Relaxation rate of a kinetically constrained spin chain

In equilibrium the sites of an infinite chain independently hold 0 or 1, with probabilities 1/4 and 3/4. Site i is redrawn at rate 1 in the surroundings 0·11, 1·10, 1·11 and at rate 2 in the surroundings 0·10, 1·00 (the dot is site i), and is frozen otherwise. Bound the generator's gap Δ.

All bounds are rounded outwards (lower ones down, upper ones up). The percentage width comes from the printed bounds.

Minus the generator is H = Σhᵢ, where hᵢ = g(1 − average over site i), and the rate g depends on the context, which is written with a dot for that site. A site with 11 on its right is always mobile, so that string can spread to free any site, and only constants are invariant.

On 2 free sites (in parentheses) between fixed ones, the nonzero blocks of H are
0(00,01,10,11)10 (and 1 more with this spectrum): [[6,−6,0,0], [−2,5,0,−3], [0,0,3,−3], [0,−1,−1,2]]/4, characteristic polynomial x(16x³ − 64x² + 73x − 24), eigenvalues 0, 0.585, 1.12, 2.30
0(00,01,10,11)11 (and 1 more with this spectrum): [[3,−3,0,0], [−1,4,0,−3], [0,0,3,−3], [0,−1,−1,2]]/4, eigenvalues 0, 1/2, 1, 3/2
0(01,10,11)00: [[3,0,−3], [0,3,−3], [−1,−1,2]]/2, eigenvalues 0, 3/2, 5/2
0(01,11)01 (and 1 more with this spectrum): [[3,−3], [−1,1]]/2, eigenvalues 0, 2
1(00,01,10,11)00: [[6,0,−6,0], [0,3,0,−3], [−2,0,8,−6], [0,−1,−2,3]]/4, characteristic polynomial x(8x³ − 40x² + 57x − 24), eigenvalues 0, 0.789, 1.31, 2.90
1(01,11)01: [[3,−3], [−1,1]]/4, eigenvalues 0, 1

On 3 free sites, the slowest blocks of H are
0(000,001,010,011,100,101,110,111)10: [[6,−6,0,0,0,0,0,0], [−2,5,0,−3,0,0,0,0], [0,0,9,−3,0,0,−6,0], [0,−1,−1,5,0,0,0,−3], [0,0,0,0,6,−6,0,0], [0,0,0,0,−2,5,0,−3], [0,0,−2,0,0,0,5,−3], [0,0,0,−1,0,−1,−1,3]]/4, characteristic polynomial x(16x³ − 64x² + 73x − 24)(32x⁴ − 224x³ + 530x² − 474x + 117), eigenvalues 0, 0.391, 0.585, 1.12, 1.39, …
0(000,001,010,011,100,101,110,111)11: [[3,−3,0,0,0,0,0,0], [−1,4,0,−3,0,0,0,0], [0,0,9,−3,0,0,−6,0], [0,−1,−1,5,0,0,0,−3], [0,0,0,0,3,−3,0,0], [0,0,0,0,−1,4,0,−3], [0,0,−2,0,0,0,5,−3], [0,0,0,−1,0,−1,−1,3]]/4, characteristic polynomial x(2x − 1)(x − 1)(2x − 3)(64x⁴ − 384x³ + 752x² − 552x + 117), eigenvalues 0, 0.353, 1/2, 1, 1.05, …

A short certificate, checked exactly, is M = 0.32{h₁,h₂} + 0.68{h₂,h₃} + {h₁,h₃} + ΣᵢΣ_P aᵢ(P) g(P) Pᵢ ≥ 0, where h = Σg(P) P, with one projector P for each context:
context | g | a₁, a₂, a₃ | g − Σa
0·10 | 2 | 0.6, 0.49, 0.81 | 0.1
0·11 | 1 | 0.1, 0.48, 0.32 | 0.1
1·00 | 2 | 0.5, 0.7, 0.7 | 0.1
1·10 | 1 | 0.38, 0.4, 0.12 | 0.1
1·11 | 1 | 0.27, 0.48, 0.15 | 0.1
The anticommutators have total weight 1 at each distance up to 2, as in H², and farther terms commute and have products ≥ 0. So the translates of M add up to at most H² − 0.1H, and Δ ≥ 0.1.

Upper bounds. A test function Σₓe^(ikx)uₓ gives Δ ≤ f/S, its Dirichlet form over its variance, per site. Below, [w] is 1 where the string w occurs and 0 elsewhere. For u = [00] at k = 0, f sums probability × rate × |change|² over one direction of each move that contributes: 0(1→0)10 9/256 × 1/2 × 1; 0(1→0)11 27/256 × 1/4 × 1; 1(1→0)00 9/256 × 1/2 × 1. S is the Fourier sum of the covariances at all distances, and both come from unrounded values. The best few distinct bounds from each length of string, with k the best multiple of π/2 or π/3 for each u:
u | mean | covariance at distance 0, 1, … | k | S | f | Δ ≤
[0] | 1/4 | 3/16 | 0 | 3/16 | 171/1024 | 57/64
[00] | 1/16 | 15/256, 3/256 | 0 | 21/256 | 63/1024 | 3/4
[10] | 3/16 | 39/256, −9/256 | π | 57/256 | 45/256 | 15/19
[001] | 3/64 | 183/4096, −9/4096, −9/4096 | 0 | 147/4096 | 135/4096 | 45/49
[101] | 9/64 | 495/4096, −81/4096, 27/4096 | π | 711/4096 | 567/4096 | 63/79
[0011] | 9/256 | 0.0339, −81/65536, −81/65536, −81/65536 | π/3 | 2385/65536 | 315/8192 | 56/53
[00000] | 1/1024 | 0.000976, 0.000243, 0.0000601, 0.0000143, … | 0 | 1695/1048576 | 117/65536 | 624/565
[000000] | 1/4096 | 0.000244, 0.0000610, 0.0000152, 3.76×10⁻⁶, … | 0 | 6813/16777216 | 117/262144 | 832/757
Optimizing u on 2, 3, 7, 9 sites (2, 4, 64, 256 parameters, 0.4 s) gives Δ ≤ 0.731, 0.631, 0.587, 0.579 at k = 0, π, 0, 0.

Lower bounds. Let εₘ be the least nonzero level of m consecutive terms with the worst fixed boundary. Terms more than 2 apart commute, so their products are ≥ 0, and ‖h‖ ≤ 2. Squaring the block and adding its translates, as Knabe did, then gives Δ ≥ (mεₘ − 2² × 2)/(m − 2), which no length below makes positive. More flexibly, a semidefinite program makes Σᵢⱼhᵢhⱼ/(m − |i − j|) − γΣhᵢ/m + Y⊗1 − 1⊗Y ≥ 0 on the block, where Y acts on the excited states of m − 1 terms, within each class of strings that they connect. Over all translates Y cancels and only distant products are missing, so H² ≥ γH and Δ ≥ γ.
m | largest matrix | εₘ ≥ | that boundary | unknowns in Y | γ | seconds
3 | 8 | 0.3526 | 0…11 | 36 | 0.167 | 0.06
4 | 16 | 0.3033 | 0…11 | 182 | 0.187 | 0.07
5 | 32 | 0.2725 | 0…11 | 810 | 0.193 | 0.4
6 | 64 | 0.2531 | 0…11 | 3410 | 0.193 | 9
7 | 128 | 0.2401 | 0…11 | – | not run | 0.06
8 | 256 | 0.2310 | 0…11 | – | not run | 0.2

What mattered at m = 5. Each version of that inequality is limited by a worst block state (uncertified), whose products at distance 0, 1, … add up to about the best γ, in units of its energy. With Y = 0 it has 8, 23, 30, 28, 11% of its energy on successive terms, whereas Y forces equal shares.
version | % of its energy in the leading contexts | products by distance | γ
Y = 0 | 0·11: 86, 0·10: 7, 1·11: 6, 1·10: 1, the rest: <1 | 1.0740, −0.9976, 0.0040, 0.0022, 0.0009 | 0.0834
no products beyond distance 2 | 0·11: 84, 0·10: 9, 1·11: 5, 1·10: 1, the rest: 1 | 1.099, −0.926, 0.010 | 0.182
full | 0·11: 83, 0·10: 10, 1·11: 5, 1·10: 1, the rest: 1 | 1.104, −0.930, 0.014, 0.003, 0.003 | 0.193

So 0.193 ≤ Δ ≤ 0.579, a width of 67% of the upper bound.